Ground state of a quantum graph with one independent loop and two Dirichlet ends

The wires are AB, BC, BE, CD, CE, DF, DG, EH, FI, IJ, IL, JK, JM, MN, FO, MO of length 1. On each, the Hamiltonian is −d²/dx². At an end marked O, ψ = 0. At the vertices A to N, ψ is continuous and its outgoing slopes add up to zero. Bound the lowest level λ₁.

Bounds are rounded outwards (lower ones down, upper ones up), and the tabulated energies are rounded up. Gaps come from the printed bounds.

The total length is 16, and cutting AB, CD, DF, DG, EH, IL, JK or MN would isolate a part from O, so rearrangement onto an interval with one free end gives λ₁ ≥ π²/1024 ≥ 0.00963.

The torsion function w solves −w″ = 1. Its vertex values, named after the vertices, obey Σ(own − neighbour's)/ℓ = Σℓ/2, summed over a vertex's wires, of lengths ℓ:

2A − 2B = 1
−2A + 6B − 2C − 2E = 3
−2B + 6C − 2D − 2E = 3
−2C + 6D − 2F − 2G = 3
−2B − 2C + 6E − 2H = 3
−2D + 6F − 2I = 3
−2D + 2G = 1
−2E + 2H = 1
−2F + 6I − 2J − 2L = 3
−2I + 6J − 2K − 2M = 3
−2J + 2K = 1
−2I + 2L = 1
−2J + 6M − 2N = 3
−2M + 2N = 1

So (A, B, C, D, E, F, G, H, I, J, K, L, M, N) = (251, 246, 226, 171, 246, 96, 176, 251, 102, 88, 93, 107, 54, 59)/10.

wire | ℓ | w, with x from the first end | maximum | ∫w | ∫w²
AB | 1 | 251/10 − x²/2 | 251/10 at A | 374/15 | 621.69
BC | 1 | 123/5 − 3x/2 − x²/2 | 123/5 at B | 23.683 | 561.24
BE | 1 | 123/5 + x/2 − x²/2 | 989/40 at x = 1/2 | 24.683 | 609.27
CD | 1 | 113/5 − 5x − x²/2 | 113/5 at C | 299/15 | 399.86
CE | 1 | 113/5 + 5x/2 − x²/2 | 123/5 at E | 23.683 | 561.24
DF | 1 | 171/10 − 7x − x²/2 | 171/10 at D | 403/30 | 185.14
DG | 1 | 171/10 + x − x²/2 | 88/5 at G | 523/30 | 303.94
EH | 1 | 123/5 + x − x²/2 | 251/10 at H | 374/15 | 621.69
FI | 1 | 48/5 + 11x/10 − x²/2 | 51/5 at I | 9.983 | 99.70
IJ | 1 | 51/5 − 9x/10 − x²/2 | 51/5 at I | 115/12 | 92.01
IL | 1 | 51/5 + x − x²/2 | 107/10 at L | 158/15 | 110.97
JK | 1 | 44/5 + x − x²/2 | 93/10 at K | 137/15 | 83.44
JM | 1 | 44/5 − 29x/10 − x²/2 | 44/5 at J | 7.183 | 52.57
MN | 1 | 27/5 + x − x²/2 | 59/10 at N | 86/15 | 32.89
FO | 1 | 48/5 − 91x/10 − x²/2 | 48/5 at F | 4.883 | 31.53
MO | 1 | 27/5 − 49x/10 − x²/2 | 27/5 at M | 2.783 | 10.18

For a positive function, the least value of −w″/w is a lower bound (Barta), so λ₁ ≥ 1/max w ≥ 0.03984. As a trial state, w gives λ₁ ≤ ∫w/∫w² ≈ 232.53/4377.4, at most 0.05313.

A bound on λ₂ comes from the trace of the Green function. Between vertices it is the inverse R of the conductance matrix, and 15R has the lower triangle

A: 67
B: 52 52
C: 42 42 42
D: 27 27 27 27
E: 47 47 42 27 52
F: 12 12 12 12 12 12
G: 27 27 27 27 27 12 42
H: 47 47 42 27 52 12 27 67
I: 9 9 9 9 9 9 9 9 18
J: 6 6 6 6 6 6 6 6 12 18
K: 6 6 6 6 6 6 6 6 12 18 33
L: 9 9 9 9 9 9 9 9 18 12 12 33
M: 3 3 3 3 3 3 3 3 6 9 9 6 12
N: 3 3 3 3 3 3 3 3 6 9 9 6 12 27

Setting ψ = 0 at all vertices lowers no level, and reduces Σ1/λₙ by T = Σℓ(Rᵤᵤ + Rᵤᵥ + Rᵥᵥ)/3 = (171 + 136 + 151 + 96 + 136 + 51 + 96 + 171 + 39 + 48 + 69 + 69 + 39 + 51 + 12 + 12)/45 = 449/15. It leaves the lowest levels π² and π². So 1/λ₁ ≤ T + 1/π², or λ₁ ≥ 0.03329, and 1/λ₂ ≤ T + 2/π² − 1/0.05313, or λ₂ ≥ 0.0883.

With more digits, the energy of w is 232.533/4377.35 ≈ 0.053122, and its variance is 16/4377.35 − 0.053122² ≈ 0.0008332. Temple's bound is 0.053122 − 0.0008332/(0.0883 − 0.053122), so λ₁ ≥ 0.02943, no better than Barta's 0.03984. Each further step solves −v″ = w and replaces w by v. The table gives its energy and variance, and Temple's bound both with λ₂ ≥ 0.0883 and with λ₂ ≥ 0.223, which an exact count of levels proves.

step | upper | variance | lower, with 0.0883 | with 0.223 | smaller gap/upper | time so far
1 | 0.053122 | 0.0008332 | 0.02943 | 0.04821 | 9.2% | <1 ms
2 | 0.04978 | 3.01×10⁻⁵ | 0.04899 | 0.04960 | 0.36% | 3 ms
3 | 0.0496146 | 1.475×10⁻⁶ | 0.0495764 | 0.0496060 | 0.017% | 5 ms
4 | 0.04960654 | 7.3×10⁻⁸ | 0.04960465 | 0.04960611 | 0.00087% | 7 ms